Completing the square for a sextic double well

(a) A particle on the line has H = −d²/dx² + V with V = x⁶ + 4x⁴ − 4x² − 2x (ħ²/2m = 1). E₀ is its lowest energy. Bound E₀ from below by factorizing H, and from above by a trial state.
(b) As in (a), with V = x⁶ + 4x⁴ − 9x² − 2x.

Bounds are rounded outwards (lower ones down, upper ones up). Gaps, and the percentages by which bounds miss, come from the rounded numbers as printed.

(a) For real W(x), integrating ‖ψ′ + Wψ‖² by parts gives H = A†A + U, with A = d/dx + W and U = V + W′ − W². As A†A ≥ 0, E₀ ≥ inf U, and a number lies under U if the difference can be written with no negative term.

With W = ax³, U = (1 − a²)x⁶ + 4x⁴ + (3a − 4)x² − 2x, and inf U is largest near a = 1.00. For W = x³,
  W′ = 3x² and W² = x⁶
  U = 4x⁴ − x² − 2x
  U + 17/16 = 4x⁴ − x² − 2x + 17/16 = 4(x² − 3/8)² + 2(x − 1/2)² ≥ 0
so E₀ ≥ −17/16 > −1.07.

With W = bx³ + ax², U = (1 − b²)x⁶ − 2abx⁵ + (4 − a²)x⁴ + (3b − 4)x² + (2a − 2)x, and inf U is largest near a = 1.07 and b = 0.837. For W = 4x³/5 + 21x²/20,
  W′ = 12x²/5 + 21x/10 and W² = 16x⁶/25 + 42x⁵/25 + 441x⁴/400
  U = 9x⁶/25 − 42x⁵/25 + 1159x⁴/400 − 8x²/5 + x/10
  U + 5/16 = (x − 2/3)²[(x + 1/2)²[(9/25)(x − 13/6)² + 317/400] + (47/400)(x − 17/94)² + 3x²/400] + (7/2115)(x + 13/4)² ≥ 0
so E₀ ≥ −5/16 > −0.32.

Upper bound. The mean energy of any trial state is at least E₀. Take ψ = φ = e^(−(x − 1/4)²), so that ψ′/φ = 1/2 − 2x. Averaging over the normalized φ², x is Gaussian with mean 1/4 and variance 1/4, so ⟨x⟩ = 1/4, ⟨x²⟩ = 5/16, ⟨x⁴⟩ = 73/256 and ⟨x⁶⟩ = 1741/4096. Then
  kinetic = ⟨4x² − 2x + 1/4⟩ = 5/4 − 1/2 + 1/4 = 1
  potential = ⟨x⁶ + 4x⁴ − 4x² − 2x⟩ = 1741/4096 + 73/64 − 5/4 − 1/2 = −755/4096
and E₀ ≤ 1 − 755/4096 = 3341/4096 < 0.82.

So −0.32 ≤ E₀ ≤ 0.82, a gap of 40% of the zero-point energy (2.83). Numerically (uncertified) E₀ ≈ 0.525. On the same scale the lower bounds −1.07 and −0.32 miss it by 56% and 30%, and the upper by 10%. In the numerical state, and for the last W, ⟨A†A⟩ makes up 64% of E₀ + 5/16 and ⟨U + 5/16⟩ the other 36%.

(b) With W = ax³, U = (1 − a²)x⁶ + 4x⁴ + (3a − 9)x² − 2x, and inf U is largest near a = 1.00. For W = x³,
  W′ = 3x² and W² = x⁶
  U = 4x⁴ − 6x² − 2x
  U + 65/16 = 4x⁴ − 6x² − 2x + 65/16 = 4(x² − 7/8)² + (x − 1)² ≥ 0
so E₀ ≥ −65/16 > −4.07.

With W = kx³ + bx² + a, U = (1 − k²)x⁶ − 2bkx⁵ + (4 − b²)x⁴ − 2akx³ + (−2ab + 3k − 9)x² + (2b − 2)x − a², and inf U is largest near a = −0.849, b = 0.837 and k = 0.911. For W = 7x³/8 + 15x²/16 − 13/16,
  W′ = 21x²/8 + 15x/8 and W² = 49x⁶/64 + 105x⁵/64 + 225x⁴/256 − 91x³/64 − 195x²/128 + 169/256
  U = 15x⁶/64 − 105x⁵/64 + 799x⁴/256 + 91x³/64 − 621x²/128 − x/8 − 169/256
  U + 41/16 = (x − 1)²[(15/64)(x² − 5x/2 − 27/10)² + (11/32)(x + 3/4)² + 1/2560] + x²/16 ≥ 0
so E₀ ≥ −41/16 > −2.57.

Upper bound. Take ψ = φ = e^(−2(x − 3/4)²), so that ψ′/φ = 3 − 4x. Averaging over the normalized φ², x is Gaussian with mean 3/4 and variance 1/8, so ⟨x⟩ = 3/4, ⟨x²⟩ = 11/16, ⟨x⁴⟩ = 201/256 and ⟨x⁶⟩ = 4899/4096. Then
  kinetic = ⟨16x² − 24x + 9⟩ = 11 − 18 + 9 = 2
  potential = ⟨x⁶ + 4x⁴ − 9x² − 2x⟩ = 4899/4096 + 201/64 − 99/16 − 3/2 = −13725/4096
and E₀ ≤ 2 − 13725/4096 = −5533/4096 < −1.35.

So −2.57 ≤ E₀ ≤ −1.35, a gap of 28% of the zero-point energy (4.30). Numerically (uncertified) E₀ ≈ −1.732. On the same scale the lower bounds −4.07 and −2.57 miss it by 54% and 19%, and the upper by 8.9%. In the numerical state, and for the last W, ⟨A†A⟩ makes up 12% of E₀ + 41/16 and ⟨U + 41/16⟩ the other 88%.